Spin conditions in density-matrix bounds: difluorodiazirine (CF₂N₂) with C–F1 at 1.6 Å, (8e, 7o)

The model geometry is C2v, with these bond lengths in Å: each C–F 1.33; each C–N 1.41; N1–N2 1.24. Angle: F1–C–N1 121°. Dihedral: F1–C–N1–N2 about 107°. From there C–F1 is set to 1.6 Å, the pieces moving rigidly. H is the Coulomb Hamiltonian of 8 electrons in the 7 natural orbitals of a CASSCF/cc-pVDZ solution, averaged equally over ³A″ and ¹A′, with 15 inner orbitals (11 a′, 4 a″) kept full. This finite model is defined by its integrals in double precision, and its lower bounds say nothing about the continuum.

Orbitals (Cs labels; main atomic weights):
1 (a″): mixed; N 2s 66%, N 2p 34%
2 (a′): σ(N1–N2); N 2p 93%
3 (a′): σ(C–F1); F1 2p 65%, C 2p 22%
4 (a′): mixed; N 2p 91%
5 (a″): mixed; N 2p 99%
6 (a′): σ*(C–F1); C 2p 36%, F1 2p 28%, C 2s 21%
7 (a″): σ*(N1–N2); N 2p 76%, N 2s 21%

The determinant Φ with occupations |2221100⟩ and unpaired spins up lies at −345.3476 hartree. E is H's lowest triplet eigenvalue, in millihartree (mEh) from there, and −E will be called the correlation energy. How much does each way of imposing the spin tighten the lower bound, and can the bounds order the triplet and the singlet of this H?

Energy bounds are rounded outwards (lower ones down, upper ones up), unless marked ≈. The gaps and percentages that follow come from the printed numbers.

⟨H⟩ is linear in the one- and two-electron density matrices (the moments), so its minimum under conditions that every state obeys is a lower bound, here certified in interval arithmetic. The minimizing moments are called the optimum. With annihilators a, occupations n = a†a and their total N, ⟨B†B⟩ ≥ 0 for any linear combination B of monomials aa (D), a†a† (Q) or a†a (G). For aaa (T1) or a†aa (T2), the three-electron terms cancel in ⟨B†B + BB†⟩ ≥ 0. T2′ is ⟨B†B + CC†⟩ ≥ 0, where C is of type a†aa and B adds single annihilators to it.

Full CI (300 ³A″ functions) gives a state Ψ with the leading weights |2221100⟩ 0.955, |2201120⟩ 0.027, |2021102⟩ 0.0070, |2202110⟩ 0.0026, |2122001⟩ 0.0019, |1221101⟩ 0.0014 and occupations 1.997, 1.982, 1.938, 1.004, 0.999, 0.061, 0.020. Ψ proves E ≤ −64.356 and is numerically exact, so a lower bound's gap to that is its own slack. The lowest singlet (¹A′, led by |2222000⟩ 0.917, |2220200⟩ 0.031) is at most −286.948, the lowest quintet (⁵A″, led by |2211110⟩ 0.987, |2011112⟩ 0.0073) is at most 359.8 and the lowest septet (⁷A′, led by |2111111⟩ 1.00) is at most 1215.0.

With only ⟨X(N − 8)⟩ = 0, for X = 1 or a†a, every spin is admitted, so the singlet caps the bound at −286.948. ⟨X(S_z − 1)⟩ = 0 admits every S ≥ 1. ⟨S²⟩ = 2 on spin-averaged moments admits mixtures, such as 2/3 singlet and 1/3 quintet (2/3×0 + 1/3×6 = 2). Those trial states give 2/3×(−286.948) + 1/3×359.8 ≈ −71.4, which is below E and caps that bound. One can also fix ⟨S²⟩ together with any S_z of the triplet. In the top component, S_z = 1, which is Ψ's and has 5 ↑ and 3 ↓ electrons, ⟨S₋S₊⟩ = 2 − 1×2 = 0, so ⟨XS₊⟩ = 0 as well.

Lower bounds on E, with gaps over the correlation energy:
imposed | moments | DQG | DQG+T1 | DQG+T1+T2′ | seconds | ⟨S²⟩ at DQG
no spin | 353 | −293 (355%) | −290 (351%) | −288 (348%) | 0.09/0.2/1.3 | 0.01
S², averaged | 353 | −107.4 (67%) | −77.35 (20%) | −75.10 (17%) | 0.07/0.2/1.2 | 2.00
S_z = 1 alone | 903 | −66.88 (3.9%) | −64.928 (0.89%) | −64.379 (0.036%) | 0.5/0.9/7.4 | 2.00
S², S_z = 0 | 903 | −107.4 (67%) | −77.29 (20%) | −74.94 (16%) | 0.4/0.9/6.4 | 2.00
S², S_z = 1, S₊ | 903 | −66.66 (3.6%) | −64.898 (0.84%) | −64.377 (0.033%) | 0.5/1.3/8.1 | 2.00

The top component closes 95% of the averaged DQG gap. In a true triplet, the projection theorem gives that component's n↑, n↓ = n/2 ± 1/2 ⟨s·S⟩ for an orbital with occupation n and spin s. At the DQG optima (uncertified):
orbital | n↑, n↓ in Ψ | top component | averaged n | averaged ⟨s·S⟩ | implied n↑, n↓
1 | 0.999, 0.998 | 0.998, 0.997 | 1.985 | 0.008 | 0.997, 0.989
2 | 0.992, 0.990 | 0.992, 0.989 | 1.939 | 0.060 | 1.000, 0.940
3 | 0.970, 0.968 | 0.970, 0.964 | 1.738 | 0.318 | 1.028, 0.710
4 | 0.997, 0.006 | 0.997, 0.010 | 1.487 | 0.620 | 1.054, 0.434
5 | 0.997, 0.001 | 0.995, 0.002 | 0.537 | 0.641 | 0.589, −0.052
6 | 0.032, 0.029 | 0.037, 0.029 | 0.263 | 0.316 | 0.290, −0.027
7 | 0.012, 0.008 | 0.011, 0.009 | 0.050 | 0.037 | 0.044, 0.007
No triplet has n₃↑ = 1.028, n₄↑ = 1.054, n₅↓ = −0.052 or n₆↓ = −0.027.

Even in the top component, the DQG optimum violates T1, for example on orbitals 2 [σ(N1–N2)], 3 [σ(C–F1)], 4 [mixed], 6 [σ*(C–F1)] and 7 [σ*(N1–N2)]. Take B₁ = a₇↓a₄↓a₃↑ and B₂ = a₇↓a₆↓a₂↑ (braces are anticommutators).
rounded mean of | Ψ | DQG
{B₁†, B₁} = n₃↑n₄↓n₇↓ + (1−n₃↑)(1−n₄↓)(1−n₇↓) = 1 − n₃↑ − n₄↓ − n₇↓ + n₃↑n₄↓ + n₃↑n₇↓ + n₄↓n₇↓ | 0.0271 | 0.0276
{B₂†, B₂} = n₂↑n₆↓n₇↓ + (1−n₂↑)(1−n₆↓)(1−n₇↓) | 0.0002 | −0.0003
{B₁†, B₂} = [n₇↓ + (1−n₇↓)]a†₃↑a†₄↓a₆↓a₂↑ = a†₃↑a†₄↓a₆↓a₂↑ | 0.0011 | 0.0076
The last column's −0.0003 for B₂ is already impossible, and the cross term makes it worse. For B = B₁ − 3B₂, ⟨B†B + BB†⟩ = 0.0276 − 9×0.0003 − 6×0.0076 = −0.0207, against 0.0223 in Ψ. Alone, this 2×2 block gives E ≥ −66.64, closing 0.9% of the gap.

There too, the DQG optimum violates T2, for example on orbitals 2 [σ(N1–N2)], 3 [σ(C–F1)], 4 [mixed], 6 [σ*(C–F1)] and 7 [σ*(N1–N2)]. Take B₁ = a†₆↓a₇↓a₄↓ and B₂ = a†₃↑a₇↓a₂↑.
rounded mean of | Ψ | DQG
{B₁†, B₁} = n₄↓(1−n₆↓)n₇↓ + (1−n₄↓)n₆↓(1−n₇↓) = n₆↓ − n₄↓n₆↓ + n₄↓n₇↓ − n₆↓n₇↓ | 0.0282 | 0.0281
{B₂†, B₂} = n₂↑(1−n₃↑)n₇↓ + (1−n₂↑)n₃↑(1−n₇↓) | 0.0004 | −0.0004
{B₁†, B₂} = [n₇↓ + (1−n₇↓)]a†₃↑a†₄↓a₆↓a₂↑ = a†₃↑a†₄↓a₆↓a₂↑ | 0.0011 | 0.0076
The last column's −0.0004 for B₂ is already impossible, and the cross term makes it worse. For B = B₁ − 3B₂, ⟨B†B + BB†⟩ = 0.0281 − 9×0.0004 − 6×0.0076 = −0.0211, against 0.0252 in Ψ. Alone, this 2×2 block gains next to nothing.

With averaged moments, the DQG optimum violates T1, for example on orbitals 3 [σ(C–F1)], 4 [mixed] and 6 [σ*(C–F1)]. Take B₁ = a₆↓a₄↑a₃↑ and B₂ = a₆↑a₄↓a₃↑.
rounded mean of | averaged Ψ | DQG
{B₁†, B₁} = n₃↑n₄↑n₆↓ + (1−n₃↑)(1−n₄↑)(1−n₆↓) = 1 − n₃↑ − n₄↑ − n₆↓ + n₃↑n₄↑ + n₃↑n₆↓ + n₄↑n₆↓ | 0.000 | 0.024
{B₂†, B₂} = n₃↑n₄↓n₆↑ + (1−n₃↑)(1−n₄↓)(1−n₆↑) | 0.001 | 0.011
{B₁†, B₂} = [n₃↑ + (1−n₃↑)]a†₄↑a†₆↓a₆↑a₄↓ = a†₄↑a†₆↓a₆↑a₄↓ | 0.000 | 0.042
In the last column the cross term's size exceeds the Cauchy–Schwarz limit √(0.024×0.011) = 0.016. For B = B₁ − B₂, ⟨B†B + BB†⟩ = 0.024 + 0.011 − 2×0.042 = −0.049, against 0.001 in the averaged Ψ.

The singlet is bounded with averaged moments and ⟨S²⟩ = 0. With the top component's bounds and the two trial energies, that encloses its height above the triplet.
conditions | singlet ≥ | at least | at most
DQG | −292.13 | −292.13 − (−64.356) = −227.774 | −286.948 − (−66.66) = −220.288
DQG+T1 | −288.899 | −288.899 − (−64.356) = −224.543 | −286.948 − (−64.898) = −222.050
DQG+T1+T2′ | −287.119 | −287.119 − (−64.356) = −222.763 | −286.948 − (−64.377) = −222.571
DQG proves that the singlet is the lower of the two in these orbitals, and the last rung pins the splitting to a width of 0.192, or 0.086% of the trial energies' difference.